From D towards DQG, one inequality at a time: quartet FeCH₂⁺, (9e, 7o)

The model geometry, chosen for the quartet, is planar C2v, with these bond lengths in Å: Fe–C 1.80; each C–H 1.11. Angle: H1–C–H2 114°. H is the Coulomb Hamiltonian of 9 electrons in the 7 natural orbitals of a ⁴B₂ CASSCF/cc-pVDZ solution, with 12 inner orbitals (7 a₁, 2 b₁, 3 b₂) kept full. This finite model is defined by its integrals in double precision, and its lower bounds say nothing about the continuum.

Orbitals (C2v labels; main atomic weights):
1 (a₂): Fe 3d
2 (a₁): σ(Fe–C); C 2p 63%, C 2s 13%
3 (b₁): π(Fe–C); Fe 3d 62%, C 2p 37%
4 (a₁), 5 (b₂), 6 (a₁): Fe 3d
7 (b₁): π*(Fe–C); C 2p 58%, Fe 3d 37%

The determinant Φ with occupations |2221110⟩ and unpaired spins up lies at −1301.0322 hartree. E is H's lowest quartet eigenvalue, in millihartree (mEh) from there, and −E will be called the correlation energy. Starting from the D lower bound, how much does each short violated inequality of type Q or G buy?

Energy bounds are rounded outwards (lower ones down, upper ones up). The gaps and percentages that follow come from the printed numbers.

⟨H⟩ is linear in the one- and two-electron density matrices (the moments), so its minimum under conditions that every state obeys is a lower bound, here certified in interval arithmetic. The minimizing moments are called the optimum. With annihilators a, occupations n = a†a and their total N, ⟨B†B⟩ ≥ 0 for any linear combination B of monomials aa (D), a†a† (Q) or a†a (G). With S_z = S = 3/2, the sum rules are ⟨X(N↑ − 6)⟩ = ⟨X(N↓ − 3)⟩ = ⟨XS₊⟩ = 0 for X = 1 or a†a.

Full CI (60 ⁴B₂ functions) gives a state Ψ with the leading weights |2221110⟩ 0.669, |2211111⟩ 0.172, |2201112⟩ 0.149, |2112111⟩ 0.0059, |1212210⟩ 0.0010, |1211220⟩ 0.00042 and occupations 1.997, 1.993, 1.521, 1.007, 1.002, 1.000, 0.479. Another quartet lies only about 6.2 mEh higher, so an optimum may resemble a mixture of states more than Ψ. Ψ proves E ≤ −135.07 and is numerically exact, so a lower bound's gap to that is its own slack. D gives E ≥ −4331.1, a gap of 3107% of the correlation energy, and DQG gives E ≥ −144.16 (6.7%, in 0.5 s). Each step below finds a few monomials that expose a violation in the last optimum, imposes the condition on all their combinations (a small block of its matrix), and minimizes again. Progress is given as a share of the way from D to DQG. Moments are uncertified, and those of the D optimum include the occupations 0.000, 3.262, 1.127, 0.115, 0.001, 3.374, 1.121.

Step 1. The optimum violates G on orbitals 2 [σ(Fe–C)] and 6 [Fe 3d]. For B = a†₆↑a₂↑, B†B = n₂↑(1−n₆↑) = n₂↑ − n₂↑n₆↑ has the mean 0.027 in Ψ, but −8.705 in that optimum. Then E ≥ −4305.7, up by 25.4, and 0.6% of the way.

Step 2. The optimum violates G on orbitals 2 [σ(Fe–C)] and 6 [Fe 3d]. For B = a†₂↑a₆↓, B†B = (1−n₂↑)n₆↓ = n₆↓ − n₂↑n₆↓ has the rounded mean 0.000 in Ψ, but −4.804 in that optimum. Then E ≥ −4271.3, up by 34.4, and 1.4% of the way.

Step 3. The optimum violates G on orbitals 2 [σ(Fe–C)], 3 [π(Fe–C)], 6 [Fe 3d] and 7 [π*(Fe–C)]. Take B₁ = a†₃↑a₆↑ and B₂ = a†₇↑a₂↑.
rounded mean of | Ψ | after step 2
B₁†B₁ = (1−n₃↑)n₆↑ = n₆↑ − n₃↑n₆↑ | 0.206 | −0.832
B₂†B₂ = n₂↑(1−n₇↑) = n₂↑ − n₂↑n₇↑ | 0.722 | −1.061
B₁†B₂ = a†₆↑a₃↑a†₇↑a₂↑ = −a†₆↑a†₇↑a₃↑a₂↑ | 0.000 | 3.024
The last column's −1.061 for B₂ is already impossible, and the cross term makes it worse. For B = B₁ − B₂, ⟨B†B⟩ = −0.832 − 1.061 − 2×3.024 = −7.941, against 0.928 in Ψ. Then E ≥ −4229.1, up by 42.2, and 2.4% of the way.

Step 4. The optimum violates G on orbitals 3 [π(Fe–C)] and 7 [π*(Fe–C)]. For B = a†₃↑a₇↑, B†B = (1−n₃↑)n₇↑ = n₇↑ − n₃↑n₇↑ has the mean 0.206 in Ψ, but −3.520 in that optimum. Then E ≥ −4215.4, up by 13.7, and 2.8% of the way.

Step 5. The optimum violates G on orbitals 2 [σ(Fe–C)], 3 [π(Fe–C)] and 7 [π*(Fe–C)]. Take B₁ = a†₇↓a₂↑ and B₂ = a†₃↓a₂↑.
rounded mean of | Ψ | after step 4
B₁†B₁ = n₂↑(1−n₇↓) = n₂↑ − n₂↑n₇↓ | 0.798 | −0.682
B₂†B₂ = n₂↑(1−n₃↓) = n₂↑ − n₂↑n₃↓ | 0.272 | −1.065
B₁†B₂ = −n₂↑a†₃↓a₇↓ | 0.272 | −2.965
The last column's −1.065 for B₂ is already impossible, and the cross term makes it worse. For B = B₁ + B₂, ⟨B†B⟩ = −0.682 − 1.065 − 2×2.965 = −7.677, against 1.614 in Ψ. Then E ≥ −4200.2, up by 15.2, and 3.1% of the way.

Step 6. The optimum violates G on orbitals 1 [Fe 3d] and 2 [σ(Fe–C)]. For B = a†₂↑a₁↓, B†B = n₁↓(1−n₂↑) = n₁↓ − n₁↓n₂↑ has the mean 0.001 in Ψ, but −3.210 in that optimum. Then E ≥ −4173.1, up by 27.1, and 3.8% of the way.

Step 7. The optimum violates G on orbitals 2 [σ(Fe–C)] and 5 [Fe 3d]. For B = a†₂↑a₅↓, B†B = (1−n₂↑)n₅↓ = n₅↓ − n₂↑n₅↓ has the rounded mean 0.000 in Ψ, but −2.852 in that optimum. Then E ≥ −4129.7, up by 43.4, and 4.8% of the way.

Step 8. The optimum violates G on orbitals 2 [σ(Fe–C)] and 4 [Fe 3d]. For B = a†₂↑a₄↓, B†B = (1−n₂↑)n₄↓ = n₄↓ − n₂↑n₄↓ has the mean 0.001 in Ψ, but −1.951 in that optimum. Then E ≥ −4104.0, up by 25.7, and 5.4% of the way.

Step 9. The optimum violates G on orbitals 3 [π(Fe–C)] and 5 [Fe 3d]. For B = a†₅↑a₃↑, B†B = n₃↑(1−n₅↑) = n₃↑ − n₃↑n₅↑ has the mean 0.028 in Ψ, but −2.493 in that optimum. Then E ≥ −4096.2, up by 7.8, and 5.6% of the way.

Step 10. The optimum violates G on orbitals 1 [Fe 3d] and 2 [σ(Fe–C)]. For B = a†₁↑a₂↓, B†B = (1−n₁↑)n₂↓ = n₂↓ − n₁↑n₂↓ has the rounded mean 0.000 in Ψ, but −2.772 in that optimum. Then E ≥ −4071.9, up by 24.3, and 6.2% of the way.

Some later steps, taken in the same way:
step | type | the block's lowest eigenvalue | E ≥ | of the way | gap over −E
15 | G | −2.7 | −3848.8 | 12% | 2749%
20 | G | −2.4 | −3535.0 | 19% | 2517%
30 | G | −1.4 | −2773.8 | 37% | 1954%
40 | G | −1.4 | −2376.4 | 47% | 1659%

At step 10, withdrawing the block of step 1, 2, 3, 4, 5, 6, 7, 8, 9 or 10 would cost 37.5, 181.2, 149.7, 121.0, 141.2, 126.4, 98.3, 55.9, 26.7 or 24.3 mEh. After step 40, the whole matrices still have an eigenvalue of −1.6 in Q and −4.6 in G.